Electrons at fillings 2/9, 3/8 and 3/5 of the n = 2 Landau level, in a square quantum well

Spin-polarized electrons on the infinite plane are confined to the n = 2 Landau level, with ν particles per flux quantum. Lengths are in magnetic lengths ℓ, and energies in e²/ℓ. The heights z and z′ are averaged over the lowest subband of a well of width 6, with density ∝ sin²(πz/6). The pair potential is v(r) = ⟨1/√(r² + (z − z′)²)⟩, with transform v̂(k) = (2π/k)⟨exp(−k|z − z′|)⟩. The level's form factor is F = 1 − x + (1/8)x², with x = k². We bound ε, the least interaction energy per particle less the uniform mean field, in this projected model.

Bounds are rounded outwards: lower ones and their terms down, and upper ones (the trial states' energies) up. Gaps and percentages come from the printed numbers.

The guiding centres Rⱼ have a structure factor s = ⟨|Σⱼ exp(ik·Rⱼ)|²⟩/N ≥ 0, averaged over angles and without the mean density's peak. Write x = k² and [f] = ∫s f exp(−x/2) dx. A particle has on average aₘ = 2ν − 2(−1)ᵐ + [Lₘ] ≥ 0 partners of relative angular momentum m, with Laguerre's Lₘ(x). The statistics make aₘ = 0 for even m. Pairs of holes can't be negative in number either, so aₘ ≥ 8 − 4/ν for odd m. With U = (1 − x + (1/8)x²)² v̂/(4π), ε = ε₀ + [U]/2, where ε₀ = −½∫U exp(−x/2) dx = −0.21490, rounded down. Since s ≥ 0, any W ≤ U has [W] ≤ [U]. A certificate is a W whose moment the constraints bound from below. Interval arithmetic proves each inequality for all x > 0.

Those are the pair constraints. For three-fermion operators O, ⟨O†O + OO†⟩ ≥ 0 gives matrix conditions on the same unknowns. T2 is for a pair with odd m and a hole with angular momentum j about it, up to some m + j. Its diagonal is aₘ/4 + [ψ] ≥ 1, where ψ = 2(i!/(i + l)!) xˡ Lᵢ⁽ˡ⁾(x)² exp(−x/2), i = min(m, j) and l = |m − j|. T1 is for three particles, up to some total angular momentum, and starts with 3a₁ + a₃ ≥ 16 − 16/(3ν).

ν = 2/9. Use T2 for m = 3 and j = 2, with ψ = (2/3)x(3 − 3x + (1/2)x²)² exp(−x/2). The optimum with pair constraints alone violates it, with a₃/4 + [ψ] = 0.957.
W = 0.02003L₀ + 0.00763L₂ + 0.008595L₃ + 0.01363L₄ + 0.00455L₅ + 0.00111L₆ + 0.00017L₇ + 0.00566ψ = 0.055715 − 0.126165x + 0.180915x²/2 − 0.136765x³/6 + 0.05898x⁴/24 − 0.01478x⁵/120 + 0.0023x⁶/720 − 0.00017x⁷/5040 + 0.00566ψ ≤ U

x | 0.5 | 1.2 | 2 | 4.7 | 7 | 10.1 | 15
U | 0.09850 | 0.00007 | 0.02725 | 0.04383 | 0.00053 | 0.3191 | 3.249
W | 0.01643 | 0.00002 | 0.02122 | 0.04382 | −0.00128 | 0.3187 | 3.246

So [W] = 0.06383 − 0.11143ν + 0.00718a₃ + 0.00455a₅ + 0.00017a₇ + 0.00566(a₃/4 + [ψ] − 1), and ε ≥ −0.21490 + 0.01953 = −0.19537.

ν = 3/8. Use T2 for m = 1 and j = 1, with ψ = 2(1 − x)² exp(−x/2). The optimum with pair constraints alone violates it, with a₁/4 + [ψ] = 0.815.
W = 0.0073L₀ + 0.004675L₁ + 0.0036L₂ + 0.0078L₄ + 0.002L₅ + 0.0187ψ = 0.025375 − 0.053075x + 0.0704x²/2 − 0.0512x³/6 + 0.0178x⁴/24 − 0.002x⁵/120 + 0.0187ψ ≤ U

x | 0.5 | 1.2 | 2 | 4 | 5.7 | 10 | 14.4
U | 0.09850 | 0.00007 | 0.02725 | 0.05786 | 0.01691 | 0.2961 | 2.657
W | 0.01390 | −0.00006 | 0.01685 | 0.04850 | 0.01659 | 0.2517 | 2.656

So [W] = 0.04275 − 0.05075ν + 0.002a₅ + 0.0187(a₁/4 + [ψ] − 1), and ε ≥ −0.21490 + 0.01185 = −0.20305.

ν = 3/5. Use T2 for m = 1 and j = 1, with ψ = 2(1 − x)² exp(−x/2). The optimum with pair constraints alone violates it, with a₁/4 + [ψ] = 0.845.
W = 0.0073L₀ + 0.00465L₁ + 0.0036L₂ + 0.0078L₄ + 0.002L₅ + 0.0186ψ = 0.02535 − 0.05305x + 0.0704x²/2 − 0.0512x³/6 + 0.0178x⁴/24 − 0.002x⁵/120 + 0.0186ψ ≤ U

x | 0.5 | 1.2 | 2 | 4 | 5.7 | 10 | 14.6
U | 0.09850 | 0.00007 | 0.02725 | 0.05786 | 0.01691 | 0.2961 | 2.846
W | 0.01385 | −0.00005 | 0.01680 | 0.04833 | 0.01645 | 0.2518 | 2.845

So [W] ≥ 0.01494 + 0.002(a₅ − 4/3) + 0.0186(a₁/4 + [ψ] − 1), and ε ≥ −0.21490 + 0.00747 = −0.20743.

Upper bounds come from Hartree–Fock states. Uniform occupation gives νε₀, and each density wave adds its direct energy less its exchange.

State | ν = 2/9 | ν = 3/8 | ν = 3/5
uniform occupation | −0.0477 | −0.0805 | −0.1289
stripes | −0.1682 (period 6.3) | −0.1838 (period 6.2) | −0.1953 (period 6.2)
triangular Wigner crystal | −0.1793 | −0.1790 | −0.1917 (of holes)
triangular crystal of 2-particle bubbles | −0.1788 | −0.1878 | −0.1968 (of holes)
triangular crystal of 3-particle bubbles | −0.1538 | −0.1878 | −0.1978 (of holes)
triangular crystal of 4-particle bubbles | – | −0.1787 | −0.1933 (of holes)

Optimized lower bounds follow, first from the pair constraints up to a given m, and last with one group of them left out.

Constraints | ν = 2/9 | ν = 3/8 | ν = 3/5 | Time
s ≥ 0 alone | −0.2149 | −0.2149 | −0.2149 | –
m ≤ 1 | −0.2149 | −0.2149 | −0.2149 | 0.1 s
m ≤ 3 | −0.2149 | −0.2149 | −0.2149 | 0.2 s
m ≤ 5 | −0.1985 | −0.2047 | −0.2086 | 0.07 s
m ≤ 7 | −0.1956 | −0.2043 | −0.2085 | 0.2 s
m ≤ 11 | −0.1954 | −0.2041 | −0.2084 | 0.2 s
m ≤ 15 | −0.1953 | −0.2040 | −0.2084 | 0.2 s
m ≤ 19 | −0.1953 | −0.2040 | −0.2084 | 0.2 s
pairs and T1 to 15 | −0.1953 | −0.2033 | −0.2071 | 0.4 s
pairs and T2 to 4 | −0.1953 | −0.2022 | −0.2069 | 0.2 s
pairs and T2 to 10 | −0.1949 | −0.2009 | −0.2060 | 0.9 s
pairs and T1 to 15 and T2 to 16 | −0.1944 | −0.1998 | −0.2053 | 1.8 s
m ≤ 19 without the statistics' zeros | −0.1954 | −0.2042 | −0.2084 | –
m ≤ 19 without aₘ ≥ 0 | −0.2032 | −0.2055 | −0.2084 | –
m ≤ 19 without hole pairs | – | – | −0.2089 | –

With gaps relative to the best trial state's gain over uniform occupation:
At ν = 2/9, −0.1944 ≤ ε ≤ −0.1793 (11%); T1 and T2 close 5.6% of the gap that pairs leave.
At ν = 3/8, −0.1998 ≤ ε ≤ −0.1878 (11%); T1 and T2 close 26% of the gap that pairs leave.
At ν = 3/5, −0.2053 ≤ ε ≤ −0.1978 (11%); T1 and T2 close 29% of the gap that pairs leave.

The first amplitudes at the relaxations' optima are uncertified, and 0 means under 0.0005.

m | 1 | 3 | 5 | 7
pseudopotential Vₘ | 0.306 | 0.264 | 0.225 | 0.190
ν = 2/9: aₘ with pair constraints | 0.32 | 0 | 0 | 0
with T1 and T2 | 0.38 | 0 | 0 | 0.75
in the best trial state | 0.03 | 0.31 | 1.03 | 1.64
ν = 3/8: aₘ with pair constraints | 1.58 | 0 | 0 | 2.86
with T1 and T2 | 1.37 | 0.40 | 0.56 | 2.31
in the best trial state | 1.52 | 0.75 | 0.79 | 1.30
ν = 3/5: aₘ with pair constraints | 2.50 | 1.33 | 1.33 | 4.02
with T1 and T2 | 2.32 | 1.69 | 1.80 | 2.92
in the best trial state | 2.36 | 1.91 | 2.00 | 2.33